Effective mass along ∇x from the ground state's density, in a body-centred orthorhombic lattice with space group Immm

In the infinite continuum, H = −∇² + (∇²√ρ)/√ρ has ground state √ρ, where

ρ = 1 − 0.35 C₁ + 0.5 C₂
C₁ = cos x cos y
C₂ = cos y cos z

The coordinates are the phases of the reciprocal basis vectors, in which ∇² = ∂x² + 0.75∂y² + 1.25∂z². For small k along ∇x the lowest band is φ|k|². Bound φ = m/m*, which is also a mean-field condensate's superfluid fraction at this density.

Bounds are rounded outwards (lower ones down, upper ones up). Percentages come from the printed numbers.

For periodic u, the state √ρ exp(iκ(x + u)) has energy κ²J, where J = ⟨ρ|∇(x + u)|²⟩ is a mean over the cell. The best u is exact to order κ², so φ = min J. Term by term, 0.15 ≤ ρ ≤ 1.85, so φ ≥ 0.15. By Cauchy–Schwarz, any conserved current also gives a lower bound. A uniform one gives φ ≥ 1/⟨1/ρ⟩ ≥ 0.87, and straight streamlines (Leggett) the mean of each line's harmonic mean, φ ≥ 0.96. At fixed x, ρ averages to 1, so no u(x) improves on φ ≤ 1.

Any u has a residual r = ∇·ρ∇(x + u), and correcting it would lower J by exactly ⟨r (−∇·ρ∇)⁻¹ r⟩. Replacing ρ there by its extremes puts the minimum between J − R/0.15 and J − R/1.85, where R = ⟨r (−∇²)⁻¹ r⟩. These five waves are needed, with −∇²f = tf:

wave | t | mean square
f₁ = sin x cos y | 1.75 | 1/4
f₂ = sin x cos z | 2.25 | 1/4
f₃ = sin 2x | 4 | 1/2
f₄ = sin x cos 2y cos z | 5.25 | 1/8
f₅ = sin 2x cos 2y | 7 | 1/4

∇x·∇C₁ = −f₁ and ∇x·∇C₂ = 0. So u = 0 has r = 0.35 f₁ and R = 0.35²×(1/4)/1.75 ≈ 0.01750, giving 0.883 ≤ φ ≤ 0.991, which gains nothing from below. Next vary u in f₁.

−∇·(C₁∇f₁) = (1/2) f₃ + (7/8) f₅
−∇·(C₂∇f₁) = (1/2) f₂ + (5/4) f₄

With coefficient c₁, J = 1 − 0.175 c₁ + 0.4375 c₁². Near its minimum, u = 0.2 f₁ has J ≈ 0.98250 and
r = −0.05 f₂ + 0.035 f₃ − 0.125 f₄ + 0.06125 f₅.
Then R ≈ 0.000937 (40% from f₄, 30% from f₂, 16% from f₃ and the rest from f₅), so 0.9762 ≤ φ ≤ 0.9820. The best u has the symmetry of ∇x·∇ρ, and all such waves up to a cutoff give:

symmetrized waves in u | J ≤ | φ ≥ | φ ≤ | width/(1 − φ) | time
1 with t ≤ 1.75 | 0.9826 | 0.9762 | 0.9820 | 31% | 0.9 ms
3 with t ≤ 4 | 0.9821 | 0.9783 | 0.9818 | 19% | 1 ms
7 with t ≤ 7 | 0.98142 | 0.98100 | 0.98139 | 2.1% | 1 ms
16 with t ≤ 13.25 | 0.981340 | 0.981260 | 0.981334 | 0.40% | 2 ms
38 with t ≤ 24 | 0.9813227 | 0.9813152 | 0.9813221 | 0.037% | 2 ms
84 with t ≤ 43 | 0.98132083 | 0.98132031 | 0.98132078 | 0.0025% | 2 ms

So 1.01903477 ≤ m*/m ≤ 1.01903527. Second order in ρ − 1 gives 1 − 0.01750, which is provably too high, by about 6.3% of 1 − φ. Along ∇y, φ lies in [0.9606, 0.9607], so that direction is heavier. Along ∇z, φ lies in [0.9581, 0.9582], so that direction is heavier.

Changing the modulation gives:

ρ | second order | certified φ
1 − 0.175 C₁ + 0.25 C₂ | 0.9956 | [0.9955, 0.9956]
1 + 0.5 C₂ | 1 | 1
1 − 0.35 C₁ | 0.9825 | [0.9821, 0.9822]